Temple's bound or Lehmann's? 6 electrons in 5 orbitals of isodiazene with its N1–N2 bond stretched to 2.20 Å

Isodiazene (H₂N₂, SMILES [NH2+]=[N-], with its heavy atoms numbered from the left), with its N1–N2 bond stretched from 1.19 to 2.20 Å. It lies in the yz plane. We keep 6 electrons in 5 atom-centred combinations of RHF/6-31G* orbitals, and freeze the other 10. They are 1 = sp(N1→N2), 2 = p(N2→N1), 3 = px(N1), 4 = py(N2), 5 = px(N2).
H = Σ h_pq E_pq + ½ Σ (pq|rs) (E_pq E_rs − δ_qr E_ps), where E_pq = a†_p↑ a_q↑ + a†_p↓ a_q↓. It is defined by these rounded integrals, in millihartree, with h_pq = h_qp and (pq|rs) = (qp|rs) = (rs|pq). Any others are small, and are set to zero.
h11 = −2527, h22 = −2526, h33 = −2314, h44 = −2442, h55 = −2460, h12 = −26, h35 = 4
(11|11) = 697, (11|22) = 307, (11|33) = 592, (11|44) = 263, (11|55) = 264, (22|22) = 709, (22|33) = 256, (22|44) = 631, (22|55) = 641, (33|33) = 646, (33|44) = 226, (33|55) = 228, (44|44) = 704, (44|55) = 642, (55|55) = 725
(12|12) = 8, (13|13) = 41, (24|24) = 37, (25|25) = 38, (45|45) = 36
(11|12) = −15, (11|35) = −4, (22|12) = −25, (22|35) = −8, (33|12) = −13, (33|35) = −5, (44|12) = −25, (44|35) = −9, (55|12) = −25, (55|35) = −11
(13|25) = 4

The aim is a narrow proved window on the lowest singlet level of one symmetry. The exact low levels and their states were computed first, by diagonalization. No proof relies on them, but they were used to pose the problem, and help to choose the symmetry, where to start, which bounds to try or keep and when to stop. A ket such as |20u2d⟩ is the normalized, spin-adapted configuration with those occupations n1, n2, …, where u and d are single electrons that raise and lower the running spin by ½ (Condon–Shortley phases, creators in orbital order). Numbers are shown rounded, so 0.00 need not be exactly zero, and bounds are rounded outwards. Any number whose inputs aren't all shown comes from unrounded values, and a list of the lowest or largest may stop within a tie.

Setting up
Every term of H conserves the parity of n4 and of n3 + n5. E₁ ≤ E₂ ≤ … are the levels of H on the 18 singlet configurations of 6 electrons with n4 even and n3 + n5 even.
Measure energies from ⟨20u2d|H|20u2d⟩ = −8660. The mean field of |20u2d⟩, F_pq = h_pq + Σ_r n_r [(pq|rr) − ½(pr|rq)], has F11 = −468.5, F22 = 183, F33 = −168, F44 = −362, F55 = −93.5, F12 = −129 and F35 = −30.
The lowest diagonal energies:
  |20u2d⟩ at 0
  ⟨22u0d|H|22u0d⟩ = 2F22 − 2F44 + (22|22) + (44|44) − 4(22|44) + 2(24|24) = 2·183 + 2·362 + 709 + 704 − 4·631 + 2·37 = 53 (py(N2)² → p(N2→N1)²)
  |ud220⟩ at 70, |ud202⟩ at 84, |udu2d⟩ at 360.5, |20202⟩ at 380

A trial state for E₁
Let ψ be the normalized lowest state in a trial space of selected configurations, with the mean μ (an upper bound), the residual r = (H − μ)ψ and the variance σ² = |r|². Select |20u2d⟩. Then μ = 0.0 and σ² = 38400. Adding a configuration f, with residual r and Δ = H_ff − μ, should lower μ by the second-order gain √(Δ²/4 + r²) − Δ/2 ≈ r²/Δ. Each addition cancels its share of σ², but brings new residuals.
Candidates to add:
  |22u0d⟩: r = 37, Δ = 53, gain 19, share 4%
  |20220⟩: r = −38.2, Δ = 383, gain 3.8, share 4%
  |20022⟩: r = −47, Δ = 532, gain 4.1, share 6%
  |udu2d⟩ (sp(N1→N2) → p(N2→N1)): r = −182.4, Δ = 360.5, gain 76, share 87%
Add |22u0d⟩ and |udu2d⟩, the best two of these for μ. Then μ = −84.699 and σ² = 8890. Choosing by share gives μ = −79.5, σ² = 9280. If the first level is E and the second is at least β > μ, then ⟨(H − E)(H − β)⟩ ≥ 0 gives Temple's bound E ≥ μ − σ²/(β − μ), whose last term is the loss.

How many states to follow
The eigenvalues θ₁ ≤ θ₂ ≤ … of H in a trial space of selected configurations (Ritz values) bound the levels from above. Their unit vectors φ_k, with the largest coefficient positive, have residuals r_k = (H − θ_k)φ_k outside that space. Select |20u2d⟩, |22u0d⟩, |ud220⟩, |ud202⟩, |udu2d⟩, |20202⟩, |02202⟩ and |20220⟩. Their matrix's lower triangle:
  |20u2d⟩: 0
  |22u0d⟩: 37, 53
  |ud220⟩: −4, 0, 70
  |ud202⟩: 0, 4, 36, 84
  |udu2d⟩: −182.4, 0, −44, 0, 360.5
  |20202⟩: 0, 0, 0, −165.5, 0, 380
  |02202⟩: 0, 0, 0, −179.6, 0, 8, 564
  |20220⟩: −38, 0, −165.5, 0, 0, 36, 0, 383
The lowest Ritz values are −98.5, −51.1, 24.8, 62.3, 395.0 and 433.0, and |r₁|² = 10300. As no β can pass θ₂, Temple's bound for φ₁ must lose at least 10300/47 = 210. Lehmann's bound is Temple's for m states at once. If level m + 1 is at least β > θ_m, then levels 1 to m are at least the eigenvalues, in order, of the matrix L_kl = θ_k δ_kl − r_k·r_l/√((β − θ_k)(β − θ_l)).
Up to E₅, the exact levels have gaps of over 25 above E₁, E₂, E₃ and E₄. A proof was sought for each. To show Lehmann's bound, the gap above E₄ was picked, by comparing the results for two or more states. For comparison, first follow three states.

A lower bound on E₄
Onsager's argument and a short sum of squares were tried first, but gave no gap wide enough to keep. Gershgorin's theorem, with positive weights w, comes from a square (w_g c_f ± w_f c_g)² in the amplitudes of each two coupled configurations. Outside a chosen model space, it puts H above the diagonal matrix G_f = H_ff − R_f/w_f, with R_f = Σ |H_fg| w_g over the others outside. If the model space has m configurations, then by min-max level m + 1 is at least the lowest row G_f.
Take |20u2d⟩, |ud220⟩ and |ud202⟩ as the model space. Equal weights give:
  |22u0d⟩: 53 − (43.8 to |22002⟩ + 35.4 to |22200⟩) = −26.2
  |udu2d⟩: 360.5 − (196.6 to |02u2d⟩ + 68.4 to |uud2d⟩ + 52.3 to |ud022⟩ + 16 to 4 others) = 27
The other 13 rows are at least 197. So E₄ ≥ −27. No weights can lift every row above a configuration's second-order energy, the lowest root of t = H_ff − Σ H_fg²/(H_gg − t), since each neighbour g needs w_g ≥ |H_fg| w_f/(H_gg − t). The lowest root, for |22u0d⟩, is t = 53 − 44²/(521 − t) − 35²/(500 − t) = 46. The true limit for weights is 46 (computed), the lowest level outside the model space if every coupling is made negative. To reach a target t, start at w = 1 and keep raising each weight to the first whole number above R_f/(H_ff − t).
Take the target t = 40, which bisection finds to be the highest multiple of 5 that weights of up to 20 reach. Two rows fall short, needing 79/13 = 6.1 for |22u0d⟩ and 333/320.5 = 1.0 for |udu2d⟩. The weights settle at 7 for |22u0d⟩; 2 for |udu2d⟩; 1 elsewhere. For example:
  |22u0d⟩: 53 − (44 to |22002⟩ + 35 to |22200⟩)/7 = 42
  |udu2d⟩: 360.5 − (197 to |02u2d⟩ + 68 to |uud2d⟩ + 68 to 5 others)/2 = 194
So E₄ ≥ 40.

Trial states for E₁
Select |20u2d⟩, |22u0d⟩, |ud220⟩, |ud202⟩, |udu2d⟩, |20202⟩, |02202⟩ and |20220⟩, and follow three states. Then θ = (−98.5, −51.1, 24.8) and |r|² = (10300, 6370, 16700). Here φ₁ = 0.81|20u2d⟩ + 0.35|udu2d⟩ + 0.33|ud220⟩ − 0.19|22u0d⟩ + …; φ₂ = 0.76|ud202⟩ − 0.37|ud220⟩ + 0.30|20u2d⟩ + 0.30|20202⟩ + …; φ₃ = 0.76|ud220⟩ + 0.44|ud202⟩ + 0.31|20220⟩ + 0.21|22u0d⟩ + …. With β = 40, L11 = −98.49 − 10300/138.5 = −173, L22 = −51.1 − 6370/91.1 = −121, L33 = 24.825 − 16720/15.175 = −1077, L12 = 2380/√(138.5·91.1) = 21, L13 = −7350/√(138.5·15.175) = −160 and L23 = 9497/√(91.1·15.175) = 255. Its eigenvalues give E₁ ≥ −1170, E₂ ≥ −151 and E₃ ≥ −54.
Now follow four states.

A lower bound on E₅
A short sum of squares was tried first, but gave no gap wide enough to keep.
Take |20u2d⟩, |ud220⟩, |ud202⟩ and |22u0d⟩ as the model space. Equal weights give:
  |udu2d⟩: 360.5 − (196.6 to |02u2d⟩ + 68.4 to |uud2d⟩ + 52.3 to |ud022⟩ + 16 to 4 others) = 27
  |20202⟩: 380 − (38 to |22200⟩ + 36 to |20220⟩ + 8 to |02202⟩) = 298
  |20022⟩: 532 − (199 to |ud022⟩ + 41 to |00222⟩ + 38 to |22020⟩ + 56 to 4 others) = 198
The other 11 rows are at least 302. So E₅ ≥ 27. The lowest root, for |udu2d⟩, is t = 360.5 − 68²/(423.5 − t) − 197²/(1497 − t) − 52²/(1566 − t) − … = 291. The true limit for weights is 288 (computed).
Take the target t = 260, which bisection finds to be the highest multiple of 20 that weights of up to 10 reach. Two rows fall short, needing 333/100.5 = 3.3 for |udu2d⟩ and 334/272 = 1.2 for |20022⟩. The weights settle at 5 for |udu2d⟩; 3 for |uud2d⟩; 2 for |20022⟩; 1 elsewhere. For example:
  |udu2d⟩: 360.5 − (68·3 to |uud2d⟩ + 197 to |02u2d⟩ + 72 to 5 others)/5 = 266
  |uud2d⟩: 423.5 − (68.4·5 to |udu2d⟩ + 6.9·2 to |20022⟩ + 21 to 3 others)/3 = 298
So E₅ ≥ 260.

Trial states for E₁
Select |20u2d⟩, |22u0d⟩, |ud220⟩, |ud202⟩, |udu2d⟩, |20202⟩, |02202⟩ and |20220⟩, and follow four states. Then θ = (−98.5, −51.1, 24.8, 62.3) and |r|² = (10300, 6370, 16700, 4490). Here φ₁ = 0.81|20u2d⟩ + 0.35|udu2d⟩ + 0.33|ud220⟩ − 0.19|22u0d⟩ + …; φ₂ = 0.76|ud202⟩ − 0.37|ud220⟩ + 0.30|20u2d⟩ + 0.30|20202⟩ + …; φ₃ = 0.76|ud220⟩ + 0.44|ud202⟩ + 0.31|20220⟩ + 0.21|22u0d⟩ + …; φ₄ = 0.95|22u0d⟩ + 0.24|20u2d⟩ − 0.15|ud220⟩ + 0.12|udu2d⟩ + …. With β = 260, L11 = −98.49 − 10300/358.5 = −127, L22 = −51.1 − 6370/311 = −71.6, L33 = 24.8 − 16700/235 = −46.3, L44 = 62.3 − 4490/198 = 40, L13 = −7350/√(358.5·235) = −25.3, L23 = 9500/√(311·235) = 35.1 and L34 = 3810/√(235·198) = 17.7. The other entries are no larger than the last three. Its eigenvalues give E₁ ≥ −140, E₂ ≥ −89, E₃ ≥ −21 and E₄ ≥ 43. From here, aim for a window of at most 5 on E₁.
Large residuals:
  |22002⟩: H_ff = 521, r₁ = 6.7, r₂ = 15, r₃ = −3.1, r₄ = −0.95·44 − 0.0076·41 = −42
  |20022⟩: H_ff = 532, r₁ = −0.81·47 − 0.35·4 = −39, r₂ = −15, r₃ = 9.6, r₄ = −12
  |uud2d⟩: H_ff = 423.5, r₁ = 0.35·68 = 24, r₂ = 6.5, r₃ = −0.83, r₄ = 8.5
  |02220⟩: H_ff = 533, r₁ = −60, r₂ = 74, r₃ = −0.758·179.6 + 0.144·36 + 0.31·8 + 0.012·4 = −128, r₄ = 27
  |02u2d⟩: H_ff = 1497, r₁ = −0.354·197 + 0.81·8 = −63, r₂ = −16, r₃ = 0.75, r₄ = −23
This step's goal is to bring the window on E₁ below 4.6. Steps of fewer configurations were tried first, but the best of each size falls short of that. Add |20022⟩, |02220⟩ and |02u2d⟩, the best three of these for the window on E₁. Then θ = (−112.0, −63.6, −0.7, 61.0) and |r|² = (1490, 814, 467, 3100). With β = 260, L11 = −111.997 − 1490/372 = −116.0, L22 = −63.59 − 814/324 = −66.1, L33 = −0.699 − 467/261 = −2.5, L44 = 61.0 − 3100/199 = 45.4, L12 = −914/√(372·324) = −2.6, L24 = 707/√(324·199) = 2.8 and L34 = 690/√(261·199) = 3.0. The other entries are no larger than the last three. Its eigenvalues give E₁ ≥ −116.2, E₂ ≥ −66.1, E₃ ≥ −2.7 and E₄ ≥ 45.6. Choosing by |r₂| gives θ = (−110.2, −63.0, −0.5, 57.4), |r|² = (2090, 1060, 569, 1350), E₁ ≥ −116.2.

Result
The states that were shown but not kept give E₄ ≤ 57.4. Here φ₁ = 0.71|20u2d⟩ + 0.47|ud220⟩ + 0.34|udu2d⟩ + 0.22|20220⟩ + …; φ₂ = 0.59|ud202⟩ + 0.49|20u2d⟩ − 0.47|ud220⟩ + 0.23|20202⟩ + …; φ₃ = 0.64|ud202⟩ + 0.59|ud220⟩ + 0.26|20202⟩ − 0.21|20u2d⟩ + …; φ₄ = 0.97|22u0d⟩ + 0.21|20u2d⟩ + 0.13|udu2d⟩ − 0.07|ud220⟩ + ….
So E₁ lies in [−116.2, −111.9], a window of 4.3. Also E₂ lies in [−66.1, −63.5], E₃ lies in [−2.7, −0.6] and E₄ lies in [45.6, 57.4]. Diagonalization gives E₁ = −113.8, E₂ = −64.77, E₃ = −1.56, E₄ = 54.3 and E₅ = 346 (computed). Even with the exact E₂ as β, Temple's bound for φ₁ would lose 1490/47 = 32.